Raising a lower bound with many small moment matrices: one Ge–C σ bond and one Ge–H σ bond of methylgermane

Methylgermane (CH₆Ge, SMILES C[GeH3]). Bond lengths in Å: C–Ge 1.96; Ge–H7 1.49. We keep 4 electrons in 4 localized RHF/def2-SVP orbitals, and freeze the other 40. Filled in the mean field: 1 = σ(C–Ge), 2 = σ(Ge–H7). Empty: 3 = σ*(C–Ge), 4 = σ*(Ge–H7).

Let a_p and b_p remove an up and a down electron from orbital p, and E_pq = a_p†a_q + b_p†b_q. Then H = Σ h_pq E_pq + ½ Σ (pq|rs) (E_pq E_rs − δ_qr E_ps) is defined by these rounded integrals, with h_pq = h_qp and (pq|rs) = (qp|rs) = (rs|pq). Any others are set to zero. That can drop small repulsion integrals, apart from their mean field, which we add to h. With that and the rounding, this H is only a model of the active space. Energies are in millihartree.
h11 = −1662, h22 = −1639, h33 = −1001, h44 = −991, h12 = −77, h13 = 5, h14 = −46, h23 = 53, h24 = 15, h34 = 72
(11|11) = 575, (11|22) = 262, (11|33) = 459, (11|44) = 286, (22|22) = 577, (22|33) = 282, (22|44) = 482, (33|33) = 415, (33|44) = 295, (44|44) = 448
(12|12) = 6, (13|13) = 104, (14|14) = 13, (23|23) = 15, (24|24) = 112, (34|34) = 19
(11|12) = 9, (11|13) = 75, (11|14) = −9, (11|23) = −30, (11|24) = 40, (11|34) = −28, (22|12) = 3, (22|13) = −44, (22|14) = 33, (22|24) = −89, (22|34) = −15, (33|12) = 5, (33|13) = 51, (33|14) = −6, (33|23) = −16, (33|24) = 36, (33|34) = −15, (44|12) = 3, (44|13) = −40, (44|14) = 21, (44|24) = −67, (44|34) = −8
(12|13) = −7, (12|14) = 6, (12|23) = −8, (12|24) = 10, (12|34) = −7, (13|14) = −13, (13|23) = −4, (13|24) = −7, (13|34) = −9, (14|23) = −6, (14|24) = −6, (14|34) = −11, (23|24) = −7, (23|34) = 14, (24|34) = 2

E₀ is the lowest energy of this finite-basis H for 4 electrons with total spin 0. ⟨H⟩ is linear in the moments γ_pq = ⟨E_pq⟩ and Γ(pq|rs) = ⟨E_pq E_rs⟩ − δ_qr γ_ps, the spin-free one- and two-electron reduced density matrices (RDMs). As H is real, we can take the state to be real, with γ_pq = γ_qp and Γ(pq|rs) = Γ(rs|pq) = Γ(qp|sr). Minimizing ⟨H⟩ over all values of the moments that meet a chosen set of necessary conditions is a semidefinite program, and gives a lower bound (the variational 2-RDM method, or bootstrap).

Our operators are the excitations E_pq, the triplet excitations M_pq = √6 b_p†a_q, the singlet pairs S_pq = b_q a_p + b_p a_q, the triplet pairs T_pq = √6 a_q a_p, the hole pairs S† and T†, and c_p = √2 a_p and c†. The square roots only clear fractions. Averaging a state over all directions of its spin leaves γ and Γ unchanged, so we always do so, for trial states too. Then γ and Γ determine the averages of our operators' products. Normal ordering gives
⟨E_pq†E_rs⟩ = δ_pr γ_qs + Γ(qp|rs)
⟨S_pq†S_rs⟩ = Γ(pr|qs) + Γ(ps|qr)
For holes, add 2δ_pq w_rs + 2δ_rs w_pq − δ_ps w_rq − δ_rq w_ps to each Γ(pq|rs), where w = δ − γ.

The N-representability conditions that we impose are:
- Sum rules, two for the number of electrons and one for the total spin: Σ γ_pp = 4, Σ_r Γ(pq|rr) = 3γ_pq and Σ_r Γ(pr|rq) = 0.
- Box bounds: 0 ≤ γ_pp ≤ 2, 0 ≤ Γ(pp|qq) ≤ 4, and any other γ is within ±1 and Γ within ±2.
- ⟨A†A⟩ ≥ 0 for each single operator A above.
- The square O†O has ⟨O†O⟩ ≥ 0 for every real combination O of the operators in a chosen basis, so that their moment matrix ⟨A†B⟩ is positive semidefinite. It has a block for each type of operator, and the constant 1 counts as type E. Complete blocks give the P (S, T), Q (S†, T†) and G (E, M) conditions.

This H is small enough to diagonalize, so we do that first. To make a trial state, we take the main kets of the exact lowest state, and optimize and round their amplitudes. This trial state, which we don't normalize, gives an upper bound. In its kets, pq creates the singlet pair a_p†b_q† + a_q†b_p†, and pp creates a_p†b_p†.
ψ = 500|11 22⟩ − 45|11 44⟩ − 43|22 33⟩ + 5|22 34⟩ − 4|11 33⟩ − 4|12 33⟩ − 4|12 44⟩ + 4|33 44⟩ + 3|11 34⟩ − 3|12 34⟩ − 3|22 44⟩
Its energy is U ≈ −4433.806, and its correlation energy, counted from its first ket, is 20. The orbitals hold 1.98, 1.98, 0.02 and 0.02 electrons. By the gap we mean U minus the lower bound, and by a gain or loss a rise or fall of the lower bound. We also solve with complete blocks beforehand, and use that bound and E₀ to judge our progress and decide when to stop.

We start with these operators in the basis:
Complete blocks: M, T†
The bound is then −4446.25.

Small matrices are cheaper than large ones, so instead of enlarging that basis we now choose small sets of operators of one type, and require each set's own moment matrix to be positive semidefinite. Sets may overlap. A step can start a new set, extend one, or merge two, and its cost is the number of new entries below the diagonal. At each step we look for moves that would rule out the current minimizer, and shortlist them by cheap estimates that use ψ. We try each candidate by solving again, and keep the one that gains most for its cost. Those that we show or work through are picked afterwards: the best of each sort of move, and a random sample of the others. Choices are made before rounding, and ties or very near ties are broken arbitrarily. Gains, losses and computed bounds follow from the rounded gaps, so a very small gain or loss shows as zero. Moments, matrix entries, weights and other diagnostics are each rounded from unrounded values, so they can disagree in the last digits, or show as zero when small. Numbers are computed in floating point unless they are called proved. Proved bounds are rounded outwards, and the windows between them come from the printed numbers, as do percentages. By the minimizer we mean the optimal moments, taken near their analytic centre if they aren't unique.

Steps 1 to 16, showing only what we keep:
step | gap | choice | cost | gain
1 | 12.44 | start {S11†, S33†} | 1 | 3.82
2 | 8.62 | start {S22†, S44†} | 1 | 1.81
3 | 6.81 | start {S13, S24} | 1 | 0.77
4 | 6.04 | start {S22, S44} | 1 | 0.81
5 | 5.23 | add S33 to {S22, S44} | 2 | 0.63
6 | 4.60 | add S24† to {S22†, S44†} | 2 | 0.60
7 | 4.00 | add S11 to {S22, S33, S44} | 3 | 0.38
8 | 3.62 | add S34† to {S11†, S33†} | 2 | 0.39
9 | 3.23 | start {E24, E31, E42} | 3 | 0.61
10 | 2.624 | start {S11†, S13†} | 1 | 0.100
11 | 2.524 | add E13 to {E24, E31, E42} | 3 | 0.285
12 | 2.239 | add S22† to {S11†, S33†, S34†} | 3 | 0.180
13 | 2.059 | add S44† to {S11†, S22†, S33†, S34†} | 4 | 0.337
14 | 1.722 | start {S13†, S14†} | 1 | 0.091
15 | 1.631 | start {S24, S33} | 1 | 0.051
16 | 1.580 | merge {S11†, S13†} and {S13†, S14†} | 1 | 0.057

The dual solution is a certificate: it writes ⟨H⟩ as the bound plus nonnegative terms, such as weighted squares. A term's slack is its value in ψ, so the slacks add up to the gap and show where the bound, or ψ, falls short. In a tight certificate, an operator's square can therefore have a large weight only if the operator nearly annihilates ψ. A certificate's split into squares isn't unique, so squares that we quote in different places can come from different splits.

Step 17. The gap is 1.523. We try 18 candidates, and show 7.
Terms with most slack, taking at most one from each block: the square of M13 − 0.92 M14 + 0.74 M44 + 0.65 M12 + … with weight 11 has 0.38; the square of T13† + 0.23 T23† − 0.18 T14† + 0.06 T24† + … with weight 92 has 0.14; the square of S13† − 0.12 S14† + 0.05 S11† with weight 280 has 0.10.
The minimizer has Γ(23|43) = −0.0016 (0.0000 in ψ; coefficient 28 in ⟨H⟩, counting every term with this moment), Γ(11|11) = 1.98, Γ(12|14) = 0.002, Γ(13|13) = −0.177, Γ(22|44) = 0.0008, Γ(24|42) = −0.0005 and Γ(33|33) = 0.0164. For O = S24 + 0.8 S33 + 0.07 S11,
⟨O†O⟩ = [Γ(22|44) + Γ(24|42)] + 1.28Γ(33|33) + 0.0098Γ(11|11) + 3.2Γ(23|43) + 0.28Γ(12|14) + 0.224Γ(13|13) = 0.0003 + 0.0210 + 0.0194 − 0.0051 + 0.0006 − 0.0396 = −0.0034, against 0.0010 in ψ.
candidate | a violated O | ⟨O†O⟩ | in ψ | cost | gain
merge {S13, S24} and {S11, S22, S33, S44} | S13 − S44 − 0.1 S22 + 0.1 S33 + 0.002 S11 | −0.016 | 0.0013 | 8 | 0.190
merge {S11, S22, S33, S44} and {S24, S33} | S24 + 0.8 S33 + 0.07 S11 | −0.0034 | 0.0010 | 3 | 0.080
add S12 to {S11, S22, S33, S44} | S44 + 0.1 S22 − 0.03 S12 | −0.0015 | 0.00093 | 4 | 0.150
add S13 to {S11, S22, S33, S44} | S13 − S44 − 0.1 S22 | −0.016 | 0.0014 | 4 | 0.120
add S34 to {S11, S22, S33, S44} | S33 − 0.5 S34 + 0.1 S11 + 0.02 S22 | −0.0020 | 0.00093 | 4 | 0.075
add S14 to {S24, S33} | S24 − 0.2 S14 + 0.1 S33 | −0.00056 | 0.00088 | 2 | 0.026
start {S13, S44} | S13 − 0.2 S44 | −0.0018 | 0.0017 | 1 | 0.037
We add S12 to {S11, S22, S33, S44}.

Step 18. The gap is 1.373. We try 21 candidates, and show 8.
Slack in each block or other part of the certificate, leaving out any that rounds to zero: E 0.04, M 0.76, S 0.10, S† 0.24, T† 0.23.
candidate | a violated O | ⟨O†O⟩ | in ψ | cost | gain
merge {S13, S24} and {S11, S12, S22, S33, S44} | S13 − S44 − 0.1 S22 + 0.02 S12 − 0.01 S11 + 0.002 S33 | −0.022 | 0.0009 | 10 | 0.204
merge {S22†, S24†, S44†} and {S11†, S22†, S33†, S34†, S44†} | S11† − S24† + 0.1 S33† − 0.02 S34† | −0.0084 | 0.0013 | 3 | 0.036
add E44 to {E13, E24, E31, E42} | E13 + 0.2 E44 + 0.1 E31 − 0.03 E42 | −0.0018 | 0.0032 | 4 | 0.041
add S44 to {S13, S24} | S13 − 0.3 S44 | −0.0032 | 0.0033 | 2 | 0.088
add S13 to {S11, S12, S22, S33, S44} | S13 − 0.9 S44 − 0.1 S22 | −0.018 | 0.0024 | 5 | 0.133
add S24 to {S11, S12, S22, S33, S44} | S24 + 0.8 S33 + 0.07 S11 | −0.0029 | 0.0010 | 5 | 0.075
start {E12, E34, E43} | E12 − E34 + 0.4 E43 | −0.0072 | 0.026 | 3 | 0.028
start {S13, S44} | S13 − 0.3 S44 | −0.0032 | 0.0033 | 1 | 0.079
We start {S13, S44}.

Step 19. The gap is 1.294. We try 19 candidates, and show 6.
The minimizer has Γ(12|43) = 0.015 (0.004 in ψ; coefficient −14 in ⟨H⟩). For A = E21, B = E43 and C = E12,
⟨A†A⟩ = γ11 + Γ(12|21) = 0.0132
⟨A†B⟩ = Γ(12|43) = 0.0151, ⟨B†B⟩ = γ33 + Γ(34|43) = 0.0119
⟨A†C⟩ = Γ(12|12) = 0.005, ⟨B†C⟩ = Γ(12|34) = 0.000, ⟨C†C⟩ = γ22 + Γ(12|21) = 0.01
So O = A − B − 0.3C has ⟨O†O⟩ = −0.0072, against 0.025 in ψ.
candidate | a violated O | ⟨O†O⟩ | in ψ | cost | gain
merge {S13, S24} and {S13, S44} | S13 − 0.8 S24 − 0.1 S44 | −0.00057 | 0.0012 | 1 | 0.009
merge {S24, S33} and {S11, S12, S22, S33, S44} | S24 + S33 − 0.4 S44 + 0.1 S11 − 0.02 S22 − 0.01 S12 | −0.0042 | 0.0018 | 4 | 0.073
add S22 to {S13, S44} | S13 − 0.8 S44 − 0.08 S22 | −0.0041 | 0.0011 | 2 | 0.041
start {E12, E21, E43} | E21 − E43 − 0.3 E12 | −0.0072 | 0.025 | 3 | 0.025
start {E21, E34, E43} | E43 − 0.9 E21 − 0.3 E34 | −0.0068 | 0.023 | 3 | 0.026
start {E21, E43} | E21 − E43 | −0.0051 | 0.025 | 1 | 0.012
We add S22 to {S13, S44}.

Step 20. The gap is 1.253. We try 21 candidates, and show 6.
candidate | a violated O | ⟨O†O⟩ | in ψ | cost | gain
merge {S13, S24} and {S11, S12, S22, S33, S44} | S24 + S33 − 0.3 S44 + 0.1 S11 − 0.02 S22 − 0.01 S12 | −0.0050 | 0.0015 | 10 | 0.084
merge {S24, S33} and {S11, S12, S22, S33, S44} | S24 + S33 − 0.3 S44 + 0.1 S11 − 0.02 S22 − 0.01 S12 | −0.0050 | 0.0015 | 4 | 0.076
add E23 to {E13, E24, E31, E42} | E24 + 0.3 E13 − 0.3 E23 + 0.09 E42 | −0.00059 | 0.0014 | 4 | 0.018
add E33 to {E13, E24, E31, E42} | E24 − 0.3 E33 + 0.1 E42 − 0.03 E31 | −0.0024 | 0.0043 | 4 | 0.044
add S11 to {S24, S33} | S24 + 0.8 S33 + 0.07 S11 | −0.0036 | 0.0010 | 2 | 0.034
start {E21, E43} | E21 − E43 | −0.0052 | 0.025 | 1 | 0.012
We merge {S24, S33} and {S11, S12, S22, S33, S44}.

Step 21. The gap is 1.177. We try 20 candidates, and show 6.
candidate | a violated O | ⟨O†O⟩ | in ψ | cost | gain
merge {S22†, S24†, S44†} and {S11†, S22†, S33†, S34†, S44†} | S11† + S24† − 0.2 S22† + 0.09 S33† − 0.02 S34† | −0.00075 | 0.0011 | 3 | 0.014
add S14 to {S13, S22, S44} | S13 − 0.4 S44 − 0.2 S14 − 0.035 S22 | −0.00034 | 0.0015 | 3 | 0.008
add S23† to {S11†, S13†, S14†} | S13† − 0.2 S14† + 0.2 S23† | −0.00038 | 0.00039 | 3 | 0.023
start {E12, E34, E43} | E12 − E34 + 0.4 E43 | −0.0071 | 0.026 | 3 | 0.024
start {E21, E34, E43} | E43 − 0.9 E21 − 0.3 E34 | −0.0065 | 0.023 | 3 | 0.026
start {E21, E43} | E21 − E43 | −0.0047 | 0.025 | 1 | 0.011
We start {E21, E43}.

Step 22. The gap is 1.166. We try 23 candidates, and show 5.
The minimizer has γ33 = 0.0168 (0.0155 in ψ) and Γ(11|34) = 0.0005 (−0.0019 in ψ; coefficient −56 in ⟨H⟩). For A = S13†, B = S14† and C = S23†,
⟨A†A⟩ = 2 − γ11 − γ33 + Γ(11|33) + Γ(13|31) = 0.00039
⟨A†B⟩ = −γ34 + Γ(11|34) + Γ(13|41) = 0.0021, ⟨B†B⟩ = 2 − γ11 − γ44 + Γ(11|44) + Γ(14|41) = 0.013
⟨A†C⟩ = −γ12 + Γ(12|33) + Γ(13|32) = −0.0017, ⟨B†C⟩ = Γ(12|43) + Γ(13|42) = 0.0047, ⟨C†C⟩ = 2 − γ22 − γ33 + Γ(22|33) + Γ(23|32) = 0.014
So O = A − 0.2B + 0.2C has ⟨O†O⟩ = −0.00043, against 0.00039 in ψ.
candidate | a violated O | ⟨O†O⟩ | in ψ | cost | gain
merge {S22†, S24†, S44†} and {S11†, S22†, S33†, S34†, S44†} | S11† + S24† − 0.2 S22† + 0.09 S33† − 0.02 S34† | −0.0010 | 0.0011 | 3 | 0.014
add E41 to {E13, E24, E31, E42} | E24 + 0.3 E13 + 0.08 E42 − 0.02 E41 | −0.00049 | 0.0012 | 4 | 0.022
add S24† to {S11†, S22†, S33†, S34†, S44†} | S24† + 0.6 S11† − 0.1 S22† + 0.05 S33† | −0.00045 | 0.00075 | 5 | 0.014
add S23† to {S11†, S13†, S14†} | S13† − 0.2 S14† + 0.2 S23† | −0.00043 | 0.00039 | 3 | 0.023
start {E12, E34, E43} | E12 − E34 + 0.4 E43 | −0.0023 | 0.026 | 3 | 0.013
We add S23† to {S11†, S13†, S14†}.

Step 23. The gap is 1.143. We try 24 candidates, and show 7.
candidate | a violated O | ⟨O†O⟩ | in ψ | cost | gain
merge {S22†, S24†, S44†} and {S11†, S22†, S33†, S34†, S44†} | S24† + 0.9 S11† + 0.08 S33† − 0.02 S34† | −0.0021 | 0.00055 | 3 | 0.012
add S34 to {S13, S22, S44} | S13 − 0.3 S34 | −0.00031 | 0.00048 | 3 | 0.008
add S14 to {S11, S12, S22, S24, S33, S44} | S24 − S44 − 0.2 S14 + 0.13 S33 − 0.09 S22 + 0.03 S12 | −0.00050 | 0.0012 | 6 | 0.020
add S23† to {S22†, S24†, S44†} | S24† − 0.1 S23† − 0.06 S22† | −0.00020 | 0.00048 | 3 | 0.022
add S24† to {S11†, S22†, S33†, S34†, S44†} | S24† + 0.8 S11† − 0.2 S22† + 0.07 S33† | −0.0023 | 0.0015 | 5 | 0.012
add S12† to {S11†, S13†, S14†, S23†} | S13† − 0.3 S12† − 0.2 S14† | −0.00044 | 0.00050 | 4 | 0.018
start {S13, S23} | S13 − 0.2 S23 | −0.00024 | 0.00048 | 1 | 0.005
We add S23† to {S22†, S24†, S44†}.

Step 24. The gap is 1.121. We try 24 candidates, and show 6.
Terms with most slack: the square of M13 − 0.45 M24 − 0.3 M14 − 0.25 M11 + … with weight 54 has 0.23; the square of E43 − 0.95 E21 with weight 5.0 has 0.12; the square of T13† + 0.89 T24† − 0.1 T12† + 0.08 T23† + … with weight 57 has 0.11.
candidate | a violated O | ⟨O†O⟩ | in ψ | cost | gain
merge {S13, S22, S44} and {S11, S12, S22, S24, S33, S44} | S13 + 0.9 S33 − 0.4 S24 − 0.2 S44 + 0.08 S11 − 0.02 S12 | −0.00052 | 0.0012 | 4 | 0.010
add E12 to {E21, E43} | E21 − E43 − 0.4 E12 | −0.0024 | 0.026 | 2 | 0.013
add E34 to {E21, E43} | E43 − 0.9 E21 − 0.4 E34 | −0.0026 | 0.023 | 2 | 0.016
add S12† to {S11†, S22†, S33†, S34†, S44†} | S22† − 0.6 S12† + 0.1 S44† + 0.03 S33† | −0.0016 | 0.0015 | 5 | 0.020
add S13† to {S11†, S22†, S33†, S34†, S44†} | S13† + 0.7 S22† + 0.07 S44† | −0.0014 | 0.00092 | 5 | 0.010
start {S13, S23} | S13 − 0.2 S23 | −0.00025 | 0.00048 | 1 | 0.006
We add E34 to {E21, E43}.

Step 25. The gap is 1.105. We try 23 candidates, and show 8.
candidate | a violated O | ⟨O†O⟩ | in ψ | cost | gain
merge {S13, S22, S44} and {S11, S12, S22, S24, S33, S44} | S13 + 0.9 S33 − 0.4 S24 − 0.2 S44 + 0.08 S11 − 0.02 S12 | −0.00054 | 0.0012 | 4 | 0.011
add E23 to {E13, E24, E31, E42} | E13 − 0.4 E23 + 0.2 E24 + 0.09 E31 | −0.00053 | 0.00092 | 4 | 0.011
add E33 to {E13, E24, E31, E42} | E24 − 0.2 E33 + 0.1 E42 − 0.02 E31 | −0.00081 | 0.0020 | 4 | 0.020
add E41 to {E13, E24, E31, E42} | E24 + 0.3 E13 + 0.08 E42 − 0.02 E41 | −0.00039 | 0.0012 | 4 | 0.023
add E12 to {E21, E34, E43} | E12 − E34 + E43 − 0.9 E21 | −0.016 | 0.038 | 3 | 0.085
add S12† to {S22†, S23†, S24†, S44†} | S24† − 0.5 S22† + 0.4 S12† − 0.05 S44† | −0.00037 | 0.00065 | 4 | 0.011
start {S13, S23} | S13 − 0.2 S23 | −0.00027 | 0.00048 | 1 | 0.007
start {S13†, S22†, S44†} | S13† + 0.8 S22† + 0.07 S44† | −0.0019 | 0.00083 | 3 | 0.000
We add E12 to {E21, E34, E43}.

Step 26. The gap is 1.020. We try 22 candidates, and show 7.
The minimizer has Γ(33|34) = −0.0003 (−0.0016 in ψ; coefficient −30 in ⟨H⟩) and Γ(34|43) = −0.0026 (0.0003 in ψ; coefficient 19 in ⟨H⟩). For A = S33, B = S34 and C = S11,
⟨A†A⟩ = 2Γ(33|33) = 0.0331
⟨A†B⟩ = 2Γ(33|34) = −0.0007, ⟨B†B⟩ = Γ(33|44) + Γ(34|43) = 0.0030
⟨A†C⟩ = 2Γ(13|13) = −0.350, ⟨B†C⟩ = 2Γ(13|14) = 0.044, ⟨C†C⟩ = 2Γ(11|11) = 3.96
So O = A − 0.9B + 0.1C has ⟨O†O⟩ = −0.0015, against 0.0010 in ψ.
candidate | a violated O | ⟨O†O⟩ | in ψ | cost | gain
merge {S13, S22, S44} and {S11, S12, S22, S24, S33, S44} | S13 + 0.9 S33 − 0.3 S24 − 0.2 S44 + 0.08 S11 − 0.02 S12 | −0.00049 | 0.0012 | 4 | 0.013
add E41 to {E13, E24, E31, E42} | E24 + 0.25 E13 + 0.09 E42 − 0.02 E41 | −0.00037 | 0.00080 | 4 | 0.017
add S23 to {S13, S24} | S13 − 0.2 S23 | −0.00028 | 0.00048 | 2 | 0.023
add S34 to {S13, S24} | S13 − 0.4 S34 | −0.00018 | 0.00054 | 2 | 0.009
add S23 to {S13, S22, S44} | S13 − 0.2 S23 | −0.00028 | 0.00048 | 3 | 0.018
start {S11, S33, S34} | S33 − 0.9 S34 + 0.1 S11 | −0.0015 | 0.0010 | 3 | 0.004
start {S13, S23} | S13 − 0.2 S23 | −0.00028 | 0.00048 | 1 | 0.008
We add S23 to {S13, S24}.

Step 27, showing only what we keep:
step | gap | choice | cost | gain
27 | 0.997 | add E33 to {E13, E24, E31, E42} | 4 | 0.023

We stop here to keep the program small. We end with 8 sets and 59 entries, for which the bound is −4434.780 and the gap is 0.974:
set | loss if removed
E12, E21, E34, E43 | 0.126
E13, E24, E31, E33, E42 | 1.881
S13, S22, S44 | 0.092
S11, S12, S22, S24, S33, S44 | 1.087
S13, S23, S24 | 0.160
S11†, S22†, S33†, S34†, S44† | 1.014
S11†, S13†, S14†, S23† | 0.243
S22†, S23†, S24†, S44† | 0.089
Merging all the sets of each type would take 100 entries and leave a gap of 0.907.

Completing every block, which gives all of P, Q and G, would leave a gap of 0.413. Adding the T1 and T2 conditions as well, ⟨O†O + OO†⟩ ≥ 0 for every cubic O, would leave 0.059.

The sum-of-squares certificate for the conditions that we chose, rounded to rational numbers and verified in exact arithmetic, proves E₀ ≥ −4434.780. These are some of its main squares:
weight | operator | slack
106 | M13 − 0.33 M11 − 0.32 M33 − 0.17 M14 + … | 0.10
98 | S22† + 0.09 S44† + 0.07 S11† + … | 0.02
86 | S11† + 0.09 S33† + … | 0.004
70 | E24 − 0.19 E13 + 0.1 E42 − 0.05 E33 + … | 0.05
70 | S44 − 0.41 S24 + 0.13 S33 + 0.1 S22 + … | 0.03
57 | M24 − 0.48 M33 − 0.37 M11 − 0.18 M23 + … | 0.07
Since M13 takes an electron from the nearly empty σ*(C–Ge), it nearly annihilates ψ, and its square averages to only 0.045 there.
To see why S22† and S44† go together, note that S22†|11 44⟩ = S44†|11 22⟩. These kets have amplitudes −45 and 500 in ψ, so they cancel in S22† + 0.09 S44†. Its square averages to 0.00054 in ψ, against 0.033 for S22† alone.
Note that S11†|22 33⟩ = S33†|11 22⟩. These kets have amplitudes −43 and 500 in ψ, so they cancel in S11† + 0.086 S33†. Its square averages to 0.00093 in ψ, against 0.030 for S11† alone.

With the trial state, we have proved −4434.780 ≤ E₀ ≤ −4433.806, a window of 0.974, or 4.9% of ψ's correlation energy. Our earlier diagonalization gave E₀ ≈ −4433.866, so the lower bound is off by 0.914 and the upper by 0.060.